Ground-state energy of soft matter in 5 dimensions with the Hertzian repulsion max(0, 1 − r/1.5)^(5/2)

Identical classical particles lie in 5 dimensions at mean density 1, with the pair energy v(r) = max(0, 1 − r/1.5)^(5/2). They may coincide. Bound e₀, the infimum of the energy per particle e over all periodic configurations, with any cell and any number of particles in it.

Bounds are rounded outwards (lower ones down, upper ones up). Unless stated otherwise, gaps come from the printed bounds.

Poisson summation gives, for any smooth and rapidly falling radial h,
e = [ĥ(0) − h(0)]/2 + ½ Σ n (v − h)(r) + ½ Σ m ĥ(k),
where n is the mean number of partners at distance r, m ≥ 0 is the Bragg intensity at |k| > 0 (1 for each reciprocal vector of a lattice), and transforms use exp(−2πik·x). The first term is Cohn and Kumar's bound if h ≤ v and ĥ ≥ 0. Numerically v̂(0) = 1.136, and v̂ stays above −10⁻⁵ up to k = 4.

The best trial crystal from a wider scan, and four of its rivals, with each pair on a site costing v(0) = 1. Both v and e use the unrounded r, and e covers all shells, with the tail bounded.
crystal | per site | first three r (n) on other sites | v(r) | e, at most
A₅⁺² | 1 | 1.176 (20), 1.358 (30), 1.796 (60) | 0.0217, 0.00276, 0 | 0.2581
D₅* | 1 | 1.149 (10), 1.284 (32), 1.625 (40) | 0.0265, 0.00784, 0 | 0.2583
A₅* | 1 | 1.092 (12), 1.381 (30), 1.465 (20) | 0.0386, 0.00176, 8.27×10⁻⁵ | 0.2588
D₅ | 2 | 1.414 (80), 2 (180), 2.449 (480) | 0.000782, 0, 0 | 0.532
D₅* | 2 | 1.32 (20), 1.475 (64), 1.866 (80) | 0.00502, 3.50×10⁻⁵, 0 | 0.552
Thick alternating slabs of two crystals do better: A₅* with 1 per site (volume 0.96 per particle, e ≤ 0.2792) and A₅⁺² with 1 per site (volume 1.03 per particle, e ≤ 0.2410). The lever rule gives them 3/7 and 4/7 of the particles, so e₀ ≤ 0.2574.

A certificate of degree 3. With x = πr² and y = πk², the transform takes x, x², x³ times e⁻ˣ to 2.5 − y, 8.75 − 7y + y², 39.375 − 47.25y + 13.5y² − y³ times e⁻ʸ. So
h = (0.666 − 0.0184x + 0.176x² − 0.0287x³) e⁻ˣ has
ĥ = (1.0299375 + 0.142475y − 0.21145y² + 0.0287y³) e⁻ʸ.
Interval arithmetic proves h ≤ v and ĥ ≥ 0. It's nearly tight at r = 0.81 (v = 0.1435, h = 0.1431), r = 1.39 (v = 0.001456, h = 0.001434) and k = 1.22 (ĥ = 6.6×10⁻⁵). With ĥ(0) = 1.0299 it gives e₀ ≥ 0.181.

Higher degrees, verified in the same way, with the best of five widths. Gaps are relative to the upper bound. The shells (uncertified) are the first with a weight over 0.001 in the relaxed optimum, the cheapest n, m ≥ 0 that obey Poisson's formula to that degree. No configuration need have them.
degree | x/πr² | r (n) | k (m) | lower bound | gap | seconds (for that width)
3 | 1 | 0.81 (1.78), 1.392 (82.2) | 1.219 (44.2) | 0.1847 | 28% | 0.03
7 | 1 | 0.844 (2), 1.352 (63.5), 2.057 (333) | 1.193 (36.2), 1.879 (232) | 0.2235 | 13% | 0.04
15 | 1 | 0.844 (1.95), 1.344 (60.7), 1.984 (221) | 1.191 (35.5), 1.841 (184) | 0.2288 | 11% | 0.06
27 | 1 | 0.844 (1.94), 1.343 (60.6), 1.98 (215) | 1.191 (35.4), 1.838 (181) | 0.2291 | 11% | 0.1
41 | 1.5 | 0.844 (1.93), 1.343 (60.6), 1.98 (215) | 1.191 (35.4), 1.838 (181) | 0.2291 | 11% | 0.2
So 0.2291 ≤ e₀ ≤ 0.2574.

The gap, from unrounded values, shell by shell in the best trial state (within a slab, m is multiplied by its density):
crystal, per site | shell | n or m | share of gap
A₅*, 1 | r = 1.083 | 12 | 6.3%
A₅*, 1 | r = 1.37 | 30 | 0.6%
A₅*, 1 | k = 1.192 | 31.3 | under 0.1%
A₅*, 1 | k = 1.686 | 93.8 | 11.1%
A₅⁺², 1 | r = 1.183 | 20 | 10.1%
A₅⁺², 1 | r = 1.366 | 30 | 0.5%
A₅⁺², 1 | k = 1.195 | 29.1 | 0.1%
A₅⁺², 1 | k = 1.464 | 29.1 | 32.0%
The density difference between the slabs, which is intensity near k = 0, supplies 2.3%. Farther shells supply 37.0%.

The last h also proves e₀ ≥ 0.53607ρ − 0.30697 at every density ρ.